Enclosing the natural occupation numbers of triplet HBBH

HBBH is linear, in the order H–B–B–H along z. It has B–H = 1.19 Å and B–B = 1.52 Å. Ĥ is the Coulomb Hamiltonian of 8 electrons (4 more are frozen) in 9 orbitals: 2σg² 2σu² 3σg² 1πu² of Hartree–Fock (ROHF) in cc-pVDZ, and the lowest 4 of the 5 virtual combinations closest to the STO-3G space. Its rounded integrals define a finite-basis problem, not the continuum one. Energies are in mEh, with totals counted from E(ROHF) = −50.423 Eh. The spin-averaged Fock levels are 2σg −709 (81% on B), 2σu −608 (51% on B), 3σg −529 (66% on B), 1πu −135 (100% on B), 1πg 322 (100% on B), 3σu 455 (67% on B) and 4σg 645 (53% on B). Percentages are uncertified weights of orbitals on sets of like atoms and, below, of vectors in excitations i → a of the ROHF determinant (only the largest are listed).

ψ is the lowest of 940 ³B₁g states (in D₂h), and n₁ ≥ … ≥ n₉ are the eigenvalues of its spin-summed one-electron density matrix. Given sharp floors L under its energy and β under the next level, bound them from the energies E and occupations of trial states φ: Ritz vectors in the Hartree–Fock determinant's Krylov spaces. Bounds are rounded outwards. Widths are taken from the printed bounds; other table entries, intermediate steps and diagnostics use unrounded values.

As an exception, sums of occupations come from their rounded bounds. The margin (±) from Weyl's inequality is rounded up.

The second ³B₁g level (78% 1πu² → 1πg²), rounded down, is β = 531. A verified Cholesky factorization of Ĥ − β plus a rank-one term proves that only ψ lies below it (this step needs the whole matrix, and is not timed below). A converged Temple bound gives L ≈ −51.8684. By Eckart, the angle between φ and ψ has sin²θ ≤ (E − L)/(β − L). Half of any orbital's occupation is a probability, sin²α, and no measurement separates two states by more than their angle, so α moves by at most θ. By min–max this holds for each n_k.

Krylov 4 lies 0.43236 above L, so θ ≤ arcsin √(0.43236/582.868) ≈ 0.02724. Its n₆ = 0.0275 has α = 0.1176, so ψ's lies between 2 sin²(0.1176 − θ) and 2 sin²(0.1176 + θ), in [0.016, 0.042]. Its n₃ = 1.9782 has α = 1.4662, so ψ's lies between 2 sin²(1.4662 − θ) and 2 sin²(1.4662 + θ), in [1.965, 1.989]. Weyl's inequality with the trace distance gives only n₆ = 0.0275 ± 0.0545, which does not even prove it positive. The last column divides by the uncertified true n₆ = 0.0266.
φ | dimension | ms to find φ | E − L | θ ≤ | true θ (uncertified) | n₃ of φ | of ψ | n₆ of φ | of ψ | width/n₆
ROHF | 1 | <0.1 | 51.9 | 0.303 | 0.22 | 2 | [1.822, 2] | 0 | [0, 0.178] | 6.7
Krylov 2 | 2 | 2 | 6.42 | 0.106 | 0.086 | 1.9813 | [1.919, 2] | 0.0218 | [0, 0.087] | 3.3
Krylov 4 | 4 | 4 | 0.432 | 0.0273 | 0.021 | 1.9782 | [1.965, 1.989] | 0.0275 | [0.016, 0.042] | 0.98
Krylov 6 | 6 | 6 | 0.0245 | 0.00649 | 0.0046 | 1.9778 | [1.9749, 1.9805] | 0.0267 | [0.0237, 0.0298] | 0.23
Krylov 8 | 8 | 7 | 0.000973 | 0.00130 | 0.00099 | 1.9775 | [1.9769, 1.9781] | 0.0266 | [0.0260, 0.0272] | 0.045

With Krylov 8's θ ≤ 0.00130:
occupation | φ's natural orbital | in φ | α | in ψ
n₁ | 99% 3σg | 1.9846 | 1.4830 | [1.98417, 1.98508]
n₂ | 99% 2σg | 1.9813 | 1.4740 | [1.98080, 1.98181]
n₃ | 100% 2σu | 1.9775 | 1.4645 | [1.9769, 1.9781]
n₄, n₅ | 100% 1πu | 0.9865 | 0.7787 | [0.9839, 0.9891]
n₆ | 100% 3σu | 0.0266 | 0.1156 | [0.0260, 0.0272]
n₇, n₈ | 100% 1πg | 0.0206 | 0.1016 | [0.0200, 0.0211]
n₉ | 100% 4σg | 0.0158 | 0.0891 | [0.01538, 0.01630]

The weak occupations, from n₆ on, add up to [0.0813, 0.0857], while 8 less the others gives [0.076, 0.091]. Between 0.02 and 1.98, a common rule for choosing active orbitals, lie n₃ to n₆, and n₇ and n₈ remain undecided. Lowering L by 0.1 would widen n₆ to [0.020, 0.033], by 1 to [0.010, 0.049] and by 10 to [0, 0.119].

Varying B–B, with new orbitals, Krylov 8 gives:
B–B | E − L | β − L | θ ≤ | n₃ of φ | of ψ | n₆ of φ | of ψ
1.30 Å | 0.000944 | 633 | 0.00123 | 1.9768 (2σu) | [1.9762, 1.9774] | 0.0227 (3σu) | [0.0221, 0.0233]
1.52 Å | 0.000973 | 583 | 0.00130 | 1.9775 (2σu) | [1.9769, 1.9781] | 0.0266 (3σu) | [0.0260, 0.0272]
1.80 Å | 0.00558 | 432 | 0.00360 | 1.9678 (3σg) | [1.9659, 1.9696] | 0.0384 (3σu) | [0.0364, 0.0405]
2.10 Å | 0.0247 | 314 | 0.00888 | 1.9399 (3σg) | [1.933, 1.946] | 0.0643 (3σu) | [0.058, 0.071]
2.40 Å | 0.101 | 222 | 0.0213 | 1.8978 (3σg) | [1.878, 1.916] | 0.1060 (3σu) | [0.087, 0.126]

So n₆ rises at each step from 1.30 Å to 2.40 Å.